25 particles with the Coulomb repulsion 1/r in a periodic 2D cell

25 identical classical particles lie in a periodic cell of area 25, which is a square. They and their images interact by v(r) = 1/r, in a uniform neutralizing background. Enclose e₀, the least value of the energy per particle e.

Bounds, including those on the frustration, are rounded outwards (lower ones down, upper ones up) after allowing for numerical error, which can move even a round value. Gaps come from the printed bounds.

The edges are 5, 5, and the wave exp(2πik·x) with indices (n₁ n₂) has k² = q/25, where q = n₁² + n₂². Take Ewald's split v = s + w with s = erfc(√π r)/r, and let a hat denote the Fourier transform. Then e = b + ½ Σ s(r) + ½ Σ m ŵ(k). The first sum is over a particle's partners and images, averaged over particles, and the second over k ≠ 0, with m = |Σ exp(2πik·x)|²/625. The constant is b = [−ŝ(0) − w(0)]/2 = −2. Both sums are nonnegative, so e₀ ≥ −2.0001.

A Bravais lattice fits if its reciprocal basis has integer indices with determinant ±25. The best found are:
basis | q | first three r (partners) | ½ Σ s | ½ Σ m ŵ | e, at most
(5 0) (2 −5) | 25, 29 | 1 (2), 1.077 (2), 1.166 (2) | 0.02161 | 0.02161 | −1.9567
(5 0) (1 5) | 25, 26 | 1 (2), 1.02 (2), 1.281 (2) | 0.0237 | 0.0237 | −1.9526
(4 3) (3 −4) | 25, 25 | 1 (4), 1.414 (4), 2 (4) | 0.02493 | 0.02493 | −1.9501
(1 4) (6 −1) | 17, 37 | 0.825 (2), 1.217 (2), 1.414 (2) | 0.04924 | 0.04924 | −1.9015
None of 304 numerical descents beats the first.

Following Delsarte and Yudin, move a function g(x) = Σ g_k cos(2πk·x)/25 from the first sum to the second. Both stay nonnegative if g lies below s summed over images and g_k ≥ −ŵ(k), and the bound rises by [g₀ − g(0)]/2. Linear programs find g, and Taylor bounds on boxes prove the inequality. Gaps are relative to the 0.0433 between b and the upper bound. Unused waves have g_k = 0, so their ½ Σ m ŵ is dropped, which is listed for the best trial on the same scale. The relaxed (dual) optimum can give an unused wave an impossible m ≤ −0.002, and the first with k² < 5.5 is named.
q up to | waves | lower bound | gap | dropped | violated | seconds
8 | 24 | −1.9960 | 91% | 50% | m(3 0) = −0.51 | 0.06
16 | 48 | −1.9843 | 64% | 50% | m(4 1) = −0.21 | 0.1
26 | 88 | −1.9781 | 49% | 22% | m(6 0) = −0.023 | 0.3
53 | 176 | −1.9598 | 7.2% | under 0.1% | m(6 5) = −0.21 | 0.2
82 | 260 | −1.9592 | 5.8% | under 0.1% | m(10 2) = −0.036 | 0.5
125 | 400 | −1.9592 | 5.8% | under 0.1% | m(9 7) = −0.091 | 0.7
So −1.9592 ≤ e₀ ≤ −1.9567.

Some waves of the best certificate, with m averaged over those related by symmetry (uncertified; 0 means zero within the solvers' tolerance):
indices | number | q | k | ŵ | ŵ + g_k | m, relaxed | m, trial
(1 0) | 4 | 1 | 0.200 | 3.08 | 3.12 | 0 | 0
(1 1) | 4 | 2 | 0.283 | 1.69 | 1.72 | 0 | 0
(2 0) | 4 | 4 | 0.400 | 0.790 | 0.801 | 0 | 0
(3 0) | 4 | 9 | 0.600 | 0.221 | 0.205 | 0 | 0
(3 1) | 8 | 10 | 0.632 | 0.178 | 0.161 | 0 | 0
(3 2) | 8 | 13 | 0.721 | 0.0980 | 0.0771 | 0 | 0
(4 0) | 4 | 16 | 0.800 | 0.0562 | 0.0342 | 0 | 0
(4 1) | 8 | 17 | 0.825 | 0.0470 | 0.0265 | 0 | 0
(3 3) | 4 | 18 | 0.849 | 0.0394 | 0.0191 | 0 | 0
(4 2) | 8 | 20 | 0.894 | 0.0279 | 0.0102 | 0 | 0
(4 3) | 8 | 25 | 1.000 | 0.0122 | 0 | 0.012 | 0
(5 0) | 4 | 25 | 1.000 | 0.0122 | 0 | 0.036 | 0.50
(5 1) | 8 | 26 | 1.020 | 0.0104 | 0 | 0.22 | 0
(5 2) | 8 | 29 | 1.077 | 0.00644 | 0 | 0.23 | 0.25
(4 4) | 4 | 32 | 1.131 | 0.00404 | 0 | 0.41 | 0
(5 3) | 8 | 34 | 1.166 | 0.00297 | 0 | 0.026 | 0.25
(6 0) | 4 | 36 | 1.200 | 0.00219 | 0 | 0.065 | 0
(6 1) | 8 | 37 | 1.217 | 0.00188 | 0 | 0.032 | 0
(6 2) | 8 | 40 | 1.265 | 0.00120 | 0.0011 | 0 | 0
(5 4) | 8 | 41 | 1.281 | 0.00104 | 0.0015 | 0 | 0
(7 5) | 8 | 74 | 1.720 | 9.38×10⁻⁶ | 0.00016 | 0 | 0.25
Over all waves, and from unrounded values, the trial's ½ Σ (ŵ + g_k) m is 8% of the gap, with 7% from (7 5), and its pairs' s − g is the rest.

The infinite triangular crystal has e = −1.96052. This cell provably frustrates it, by between 0.0013 and 0.0039 per particle.